Positive operators on three qubits: is AB + BA ≥ 0?

X, Y, Z are Pauli matrices, and a string is a product of them. Show that A and B are nonnegative, and decide whether AB + BA ≥ 0, as it would be for numbers.
  (a) A = 4 − X₂X₃ + 2Z₂Z₃ − Y₁Y₃; B = 5 + 3X₁ + X₁Z₂ + X₂Z₃
  (b) A = 6 − 4X₂X₃ + Z₂Z₃ + 3Y₁Y₃; B = 8 + 4X₁ + X₁Z₂ − 3X₂Z₃
  (c) A = 7 − X₂X₃ + 3Z₂Z₃ + 4Y₁Y₃; B = 8 − 4X₁ − 2X₁Z₂ + 3X₂Z₃
  (d) A = 6 − X₂X₃ − 3Z₂Z₃ + Y₁Y₃; B = 7 + 2X₁ − 4X₁Z₂ − 2X₂Z₃

Bounds are rounded outwards (lower ones down, upper ones up).

(a) A sum Σ aP of mutually anticommuting strings squares to Σ a², so it is at least −√(Σ a²). Splitting the terms into such groups,
  2Z₂Z₃ − Y₁Y₃ ≥ −√(4 + 1) = −√5
  −X₂X₃ ≥ −1
and A ≥ 3 − √5 ≥ 0.76. Likewise
  X₁Z₂ + X₂Z₃ ≥ −√(1 + 1) = −√2
  3X₁ ≥ −3
and B ≥ 2 − √2 ≥ 0.58. If A and B commuted, that would settle it. But AB − BA = 2iX₁Y₂X₃ + 2iY₃ + 4iY₂ + 6iZ₁Y₃ + 2iZ₁Z₂Y₃ − 2iY₁X₂X₃.

Anticommuting pairs drop out of the symmetric product: AB + BA = 40 − 6X₁X₂X₃ − 10X₂X₃ + 12X₁Z₂Z₃ + 4X₁Z₃ + 20Z₂Z₃ − 10Y₁Y₃ + 24X₁ + 8X₁Z₂ + 8X₂Z₃. The question is whether M = AB + BA = 40 + 2H is nonnegative, where H = −3X₁X₂X₃ − 5X₂X₃ + 6X₁Z₂Z₃ + 2X₁Z₃ + 10Z₂Z₃ − 5Y₁Y₃ + 12X₁ + 4X₁Z₂ + 4X₂Z₃.

Take the state (unnormalized, with Z = 1 on ↑):
  2|↑↑↑⟩ − 6|↑↑↓⟩ − 4|↑↓↑⟩ − |↑↓↓⟩ − 3|↓↑↑⟩ + 4|↓↑↓⟩ + 2|↓↓↑⟩ + |↓↓↓⟩ on sites 1, 2 and 3, with ⟨X₁⟩ = −26/29, ⟨X₁Z₂⟩ = −14/29, ⟨X₁Z₃⟩ = 22/87, ⟨Y₁Y₃⟩ = 8/29, ⟨X₂X₃⟩ = 18/29, ⟨X₂Z₃⟩ = −16/29, ⟨Z₂Z₃⟩ = −19/29, ⟨X₁X₂X₃⟩ = −46/87, ⟨X₁Z₂Z₃⟩ = 50/87
This gives ⟨H⟩ = −3·(−46/87) − 5·(18/29) + 6·(50/87) + 2·(22/87) + 10·(−19/29) − 5·(8/29) + 12·(−26/29) + 4·(−14/29) + 4·(−16/29) = −1774/87 ≤ −20.3908. Then ⟨M⟩ = 40 + 2·(−1774/87) = −68/87 ≤ −0.7816, so the inequality is false. M's least eigenvalue (uncertified) is about −0.933.

(b) Grouping the terms,
  −4X₂X₃ + 3Y₁Y₃ ≥ −√(16 + 9) = −5
  Z₂Z₃ ≥ −1
and A ≥ 0. Likewise
  X₁Z₂ − 3X₂Z₃ ≥ −√(1 + 9) = −√10
  4X₁ ≥ −4
and B ≥ 4 − √10 ≥ 0.83. But AB − BA = 8iX₁Y₂X₃ − 24iY₃ − 6iY₂ − 24iZ₁Y₃ − 6iZ₁Z₂Y₃ − 18iY₁X₂X₃.

Now AB + BA = 96 − 32X₁X₂X₃ − 64X₂X₃ + 8X₁Z₂Z₃ + 2X₁Z₃ + 16Z₂Z₃ + 48Y₁Y₃ + 48X₁ + 12X₁Z₂ − 36X₂Z₃. The question is whether M = AB + BA = 96 + 2H is nonnegative, where H = −16X₁X₂X₃ − 32X₂X₃ + 4X₁Z₂Z₃ + X₁Z₃ + 8Z₂Z₃ + 24Y₁Y₃ + 24X₁ + 6X₁Z₂ − 18X₂Z₃.

Take the state:
  3|↑↑↑⟩ + 6|↑↑↓⟩ + 6|↑↓↑⟩ − |↑↓↓⟩ − 3|↓↑↑⟩ − |↓↑↓⟩ − |↓↓↑⟩ + 2|↓↓↓⟩ on sites 1, 2 and 3, with ⟨X₁⟩ = −46/97, ⟨X₁Z₂⟩ = ⟨X₁Z₃⟩ = −14/97, ⟨Y₁Y₃⟩ = −52/97, ⟨X₂X₃⟩ = 56/97, ⟨X₂Z₃⟩ = 58/97, ⟨Z₂Z₃⟩ = −51/97, ⟨X₁X₂X₃⟩ = −6/97, ⟨X₁Z₂Z₃⟩ = 2/97
This gives ⟨H⟩ = −16·(−6/97) − 32·(56/97) + 4·(2/97) − 14/97 + 8·(−51/97) + 24·(−52/97) + 24·(−46/97) + 6·(−14/97) − 18·(58/97) = −5590/97 ≤ −57.6288. Then ⟨M⟩ = 96 + 2·(−5590/97) = −1868/97 ≤ −19.2577, so the inequality is false. M's least eigenvalue is about −19.631.

(c) Grouping the terms,
  3Z₂Z₃ + 4Y₁Y₃ ≥ −√(9 + 16) = −5
  −X₂X₃ ≥ −1
and A ≥ 1. Likewise
  −2X₁Z₂ + 3X₂Z₃ ≥ −√(4 + 9) = −√13
  −4X₁ ≥ −4
and B ≥ 4 − √13 ≥ 0.39. But AB − BA = −4iX₁Y₂X₃ + 6iY₃ + 18iY₂ + 32iZ₁Y₃ + 16iZ₁Z₂Y₃ + 24iY₁X₂X₃.

Now AB + BA = 112 + 8X₁X₂X₃ − 16X₂X₃ − 24X₁Z₂Z₃ − 12X₁Z₃ + 48Z₂Z₃ + 64Y₁Y₃ − 56X₁ − 28X₁Z₂ + 42X₂Z₃. The question is whether M = AB + BA = 112 + 2H is nonnegative, where H = 4X₁X₂X₃ − 8X₂X₃ − 12X₁Z₂Z₃ − 6X₁Z₃ + 24Z₂Z₃ + 32Y₁Y₃ − 28X₁ − 14X₁Z₂ + 21X₂Z₃.

Take the state:
  6|↑↑↑⟩ − 6|↑↑↓⟩ − 6|↑↓↑⟩ + 7|↓↑↑⟩ − 4|↓↓↑⟩ − 2|↓↓↓⟩ on sites 1, 2 and 3, with ⟨X₁⟩ = ⟨X₁Z₃⟩ = 44/59, ⟨X₁Z₂⟩ = ⟨X₁Z₂Z₃⟩ = 12/59, ⟨Y₁Y₃⟩ = −36/59, ⟨X₂X₃⟩ = 44/177, ⟨X₂Z₃⟩ = −128/177, ⟨Z₂Z₃⟩ = 1/177, ⟨X₁X₂X₃⟩ = 8/59
This gives ⟨H⟩ = 4·(8/59) − 8·(44/177) − 12·(12/59) − 6·(44/59) + 24·(1/177) + 32·(−36/59) − 28·(44/59) − 14·(12/59) + 21·(−128/177) = −200/3 ≤ −66.6666. Then ⟨M⟩ = 112 + 2·(−200/3) = −64/3 ≤ −21.3333, so the inequality is false. M's least eigenvalue is about −21.479.

(d) Grouping the terms,
  −3Z₂Z₃ + Y₁Y₃ ≥ −√(9 + 1) = −√10
  −X₂X₃ ≥ −1
and A ≥ 5 − √10 ≥ 1.83. Likewise
  −4X₁Z₂ − 2X₂Z₃ ≥ −√(16 + 4) = −2√5
  2X₁ ≥ −2
and B ≥ 5 − 2√5 ≥ 0.52. But AB − BA = −8iX₁Y₂X₃ − 4iY₃ + 12iY₂ − 4iZ₁Y₃ + 8iZ₁Z₂Y₃ − 4iY₁X₂X₃.

Now AB + BA = 84 − 4X₁X₂X₃ − 14X₂X₃ − 12X₁Z₂Z₃ + 24X₁Z₃ − 42Z₂Z₃ + 14Y₁Y₃ + 24X₁ − 48X₁Z₂ − 24X₂Z₃. The question is whether M = AB + BA = 84 + 2H is nonnegative, where H = −2X₁X₂X₃ − 7X₂X₃ − 6X₁Z₂Z₃ + 12X₁Z₃ − 21Z₂Z₃ + 7Y₁Y₃ + 12X₁ − 24X₁Z₂ − 12X₂Z₃.

Take the state:
  3|↑↑↑⟩ − |↑↑↓⟩ + 3|↑↓↑⟩ + 7|↑↓↓⟩ − 2|↓↑↑⟩ + |↓↑↓⟩ − 3|↓↓↑⟩ − 6|↓↓↓⟩ on sites 1, 2 and 3, with ⟨X₁⟩ = −58/59, ⟨X₁Z₂⟩ = 44/59, ⟨X₁Z₃⟩ = ⟨X₂Z₃⟩ = 28/59, ⟨Y₁Y₃⟩ = −4/59, ⟨X₂X₃⟩ = 27/59, ⟨Z₂Z₃⟩ = 39/59, ⟨X₁X₂X₃⟩ = −26/59, ⟨X₁Z₂Z₃⟩ = −38/59
This gives ⟨H⟩ = −2·(−26/59) − 7·(27/59) − 6·(−38/59) + 12·(28/59) − 21·(39/59) + 7·(−4/59) + 12·(−58/59) − 24·(44/59) − 12·(28/59) = −2508/59 ≤ −42.5084. Then ⟨M⟩ = 84 + 2·(−2508/59) = −60/59 ≤ −1.0169, so the inequality is false. M's least eigenvalue is about −1.633.